Anticommuting sets for the transverse-field Ising model on a wheel with five spokes

Each site has a spin ½ with Pauli matrices X, Y, Z, and a string is a product of these. Enclose the lowest eigenvalue E₀ of
  (a) H = Z₁Z₂ + Z₁Z₅ + Z₁Z₆ + Z₂Z₃ + Z₂Z₆ + Z₃Z₄ + Z₃Z₆ + Z₄Z₅ + Z₄Z₆ + Z₅Z₆ − 2X₁ − 2X₂ − 2X₃ − 2X₄ − 2X₅ − 2X₆
  (b) H = −2Z₁Z₂ − 2Z₁Z₅ − 2Z₁Z₆ − 2Z₂Z₃ − 2Z₂Z₆ − 2Z₃Z₄ − 2Z₃Z₆ − 2Z₄Z₅ − 2Z₄Z₆ − 2Z₅Z₆ − X₁ − X₂ − X₃ − X₄ − X₅ − X₆

Bounds are rounded outwards (lower ones down, upper ones up). Percentages come from the rounded numbers as printed.

(a) Giving each term its own lowest eigenvalue, E₀ ≥ −22. These terms anticommute:
  Z₁Z₂ with X₁, X₂
  Z₁Z₅ with X₁, X₅
  Z₁Z₆ with X₁, X₆
  Z₂Z₃ with X₂, X₃
  Z₂Z₆ with X₂, X₆
  Z₃Z₄ with X₃, X₄
  Z₃Z₆ with X₃, X₆
  Z₄Z₅ with X₄, X₅
  Z₄Z₆ with X₄, X₆
  Z₅Z₆ with X₅, X₆
A sum Σ aP of mutually anticommuting strings squares to Σ a², so it is at least −√(Σ a²). Splitting the terms into such groups,
  −2X₁ + Z₁Z₂ ≥ −√(4 + 1) = −√5
  −2X₂ + Z₂Z₃ ≥ −√(4 + 1) = −√5
  −2X₃ + Z₃Z₄ ≥ −√(4 + 1) = −√5
  −2X₄ + Z₄Z₅ ≥ −√(4 + 1) = −√5
  −2X₅ + Z₁Z₅ ≥ −√(4 + 1) = −√5
  −2X₆ + Z₁Z₆ ≥ −√(4 + 1) = −√5
  Z₂Z₆ + Z₃Z₆ + Z₄Z₆ + Z₅Z₆ ≥ −4 (term by term)
and E₀ ≥ −4 − 6√5 ≥ −17.4165.

Putting a = ⟨P⟩ gives Σ⟨P⟩² ≤ 1 on any such set. These inequalities can be added with weights, even where the sets overlap. The weighted sets
  3 × {Z₁Z₂, X₁}
  3 × {Z₂Z₃, X₂}
  3 × {Z₃Z₄, X₃}
  2 × {Z₁Z₅, X₁}
  1 × {Z₁Z₅, X₅}
  2 × {Z₄Z₅, X₄}
  1 × {Z₄Z₅, X₅}
  3 × {Z₁Z₆, X₆}
  2 × {Z₂Z₆, X₂}
  1 × {Z₂Z₆, X₆}
  2 × {Z₃Z₆, X₃}
  1 × {Z₃Z₆, X₆}
  3 × {Z₄Z₆, X₄}
  3 × {Z₅Z₆, X₅}
add up to 3⟨Z₁Z₂⟩² + 3⟨Z₁Z₅⟩² + 3⟨Z₁Z₆⟩² + 3⟨Z₂Z₃⟩² + 3⟨Z₂Z₆⟩² + 3⟨Z₃Z₄⟩² + 3⟨Z₃Z₆⟩² + 3⟨Z₄Z₅⟩² + 3⟨Z₄Z₆⟩² + 3⟨Z₅Z₆⟩² + 5⟨X₁⟩² + 5⟨X₂⟩² + 5⟨X₃⟩² + 5⟨X₄⟩² + 5⟨X₅⟩² + 5⟨X₆⟩² ≤ 30. By Cauchy–Schwarz, with each squared coupling divided by its coefficient in that sum,
  ⟨H⟩² ≤ 30·(1/3 + 1/3 + 1/3 + 1/3 + 1/3 + 1/3 + 1/3 + 1/3 + 1/3 + 1/3 + 4/5 + 4/5 + 4/5 + 4/5 + 4/5 + 4/5) = 244,
so E₀ ≥ −2√61 ≥ −15.6205.

For an upper bound, take these blocks side by side (unnormalized, with Z = 1 on ↑):
  3|↑↑↑⟩ + 4|↑↑↓⟩ + 4|↑↓↑⟩ + 5|↑↓↓⟩ + 5|↓↑↑⟩ + 4|↓↑↓⟩ + 4|↓↓↑⟩ + 3|↓↓↓⟩ on sites 1, 2 and 5, with ⟨X₁⟩ = 31/33, ⟨Z₁⟩ = ⟨Z₂⟩ = ⟨Z₅⟩ = 0, ⟨X₂⟩ = ⟨X₅⟩ = 32/33, ⟨Z₁Z₂⟩ = ⟨Z₁Z₅⟩ = −8/33
  2|↑↑↑⟩ + 3|↑↑↓⟩ + 3|↑↓↑⟩ + 3|↑↓↓⟩ + 3|↓↑↑⟩ + 3|↓↑↓⟩ + 3|↓↓↑⟩ + 2|↓↓↓⟩ on sites 3, 4 and 6, with ⟨X₃⟩ = ⟨X₄⟩ = ⟨X₆⟩ = 30/31, ⟨Z₃⟩ = ⟨Z₄⟩ = ⟨Z₆⟩ = 0, ⟨Z₃Z₄⟩ = ⟨Z₃Z₆⟩ = ⟨Z₄Z₆⟩ = −5/31
A term's mean is the product of its parts' means in the blocks. This gives ⟨H⟩ = −8/33 − 8/33 − 5/31 − 5/31 − 5/31 − 2·(31/33) − 2·(32/33) − 2·(30/31) − 2·(30/31) − 2·(32/33) − 2·(30/31) ≤ −12.5327.

Hence −15.6205 ≤ E₀ ≤ −12.5327, a gap of 25% of the trial energy's depth below the spectrum's mean (at 0). Numerically (uncertified) E₀ ≈ −12.9424, so the lower bound has 87% of the slack. In the numerical ground state the sets have Σ⟨P⟩² ≈ 0.92, 0.92, 0.92, 0.92, 0.92, 0.92, 0.92, 0.89, 0.90, 0.89, 0.90, 0.89, 0.90, 0.90. Equality in the bound would need, among other things, ⟨Z₁Z₆⟩ ≈ −0.64, ⟨Z₂Z₆⟩ ≈ −0.64 and ⟨Z₃Z₆⟩ ≈ −0.64, where that state has −0.13, −0.13 and −0.13.

(b) Term by term, E₀ ≥ −26. Grouping the terms,
  −X₁ − 2Z₁Z₂ ≥ −√(1 + 4) = −√5
  −X₂ − 2Z₂Z₃ ≥ −√(1 + 4) = −√5
  −X₃ − 2Z₃Z₄ ≥ −√(1 + 4) = −√5
  −X₄ − 2Z₄Z₅ ≥ −√(1 + 4) = −√5
  −X₅ − 2Z₁Z₅ ≥ −√(1 + 4) = −√5
  −X₆ − 2Z₁Z₆ ≥ −√(1 + 4) = −√5
  −2Z₂Z₆ − 2Z₃Z₆ − 2Z₄Z₆ − 2Z₅Z₆ ≥ −8 (term by term)
and E₀ ≥ −8 − 6√5 ≥ −21.4165.

The weighted sets
  2 × {Z₁Z₂, X₁}
  2 × {Z₂Z₃, X₂}
  2 × {Z₃Z₄, X₃}
  1 × {Z₁Z₅, X₁}
  1 × {Z₁Z₅, X₅}
  1 × {Z₄Z₅, X₄}
  1 × {Z₄Z₅, X₅}
  2 × {Z₁Z₆, X₆}
  1 × {Z₂Z₆, X₂}
  1 × {Z₂Z₆, X₆}
  1 × {Z₃Z₆, X₃}
  1 × {Z₃Z₆, X₆}
  2 × {Z₄Z₆, X₄}
  2 × {Z₅Z₆, X₅}
add up to 2⟨Z₁Z₂⟩² + 2⟨Z₁Z₅⟩² + 2⟨Z₁Z₆⟩² + 2⟨Z₂Z₃⟩² + 2⟨Z₂Z₆⟩² + 2⟨Z₃Z₄⟩² + 2⟨Z₃Z₆⟩² + 2⟨Z₄Z₅⟩² + 2⟨Z₄Z₆⟩² + 2⟨Z₅Z₆⟩² + 3⟨X₁⟩² + 3⟨X₂⟩² + 3⟨X₃⟩² + 3⟨X₄⟩² + 4⟨X₅⟩² + 4⟨X₆⟩² ≤ 20. By Cauchy–Schwarz,
  ⟨H⟩² ≤ 20·(4/2 + 4/2 + 4/2 + 4/2 + 4/2 + 4/2 + 4/2 + 4/2 + 4/2 + 4/2 + 1/3 + 1/3 + 1/3 + 1/3 + 1/4 + 1/4) = 1310/3,
so E₀ ≥ −20.8966.

For an upper bound, take these blocks side by side:
  |↑↓↓⟩ + |↓↑↓⟩ + |↓↓↑⟩ + 7|↓↓↓⟩ on sites 1, 2 and 5, with ⟨X₁⟩ = ⟨X₂⟩ = ⟨X₅⟩ = 7/26, ⟨Z₁⟩ = ⟨Z₂⟩ = ⟨Z₅⟩ = −25/26, ⟨Z₁Z₂⟩ = ⟨Z₁Z₅⟩ = 12/13
  |↑↓↓⟩ + |↓↑↓⟩ + 7|↓↓↓⟩ on sites 3, 4 and 6, with ⟨X₃⟩ = ⟨X₄⟩ = 14/51, ⟨Z₃⟩ = ⟨Z₄⟩ = −49/51, ⟨X₆⟩ = 0, ⟨Z₆⟩ = −1, ⟨Z₃Z₄⟩ = 47/51, ⟨Z₃Z₆⟩ = ⟨Z₄Z₆⟩ = 49/51
This gives ⟨H⟩ = −2·(12/13) − 2·(12/13) − 2·(−25/26)·(−1) − 2·(−25/26)·(−49/51) − 2·(−25/26)·(−1) − 2·(47/51) − 2·(49/51) − 2·(−49/51)·(−25/26) − 2·(49/51) − 2·(−25/26)·(−1) − 7/26 − 7/26 − 14/51 − 14/51 − 7/26 ≤ −20.1998.

Hence −20.8966 ≤ E₀ ≤ −20.1998, a gap of 3.4% of the trial energy's depth below the spectrum's mean (at 0). Numerically E₀ ≈ −20.4679, so the lower bound has 62% of the slack. In the ground state the sets have Σ⟨P⟩² ≈ 0.97, 0.97, 0.97, 0.97, 0.97, 0.97, 0.97, 0.97, 0.99, 0.97, 0.99, 0.97, 0.99, 0.99. Equality in the bound would need, among other things, ⟨X₁⟩ ≈ 0.32, ⟨X₂⟩ ≈ 0.32 and ⟨X₃⟩ ≈ 0.32, where that state has 0.17, 0.17 and 0.17.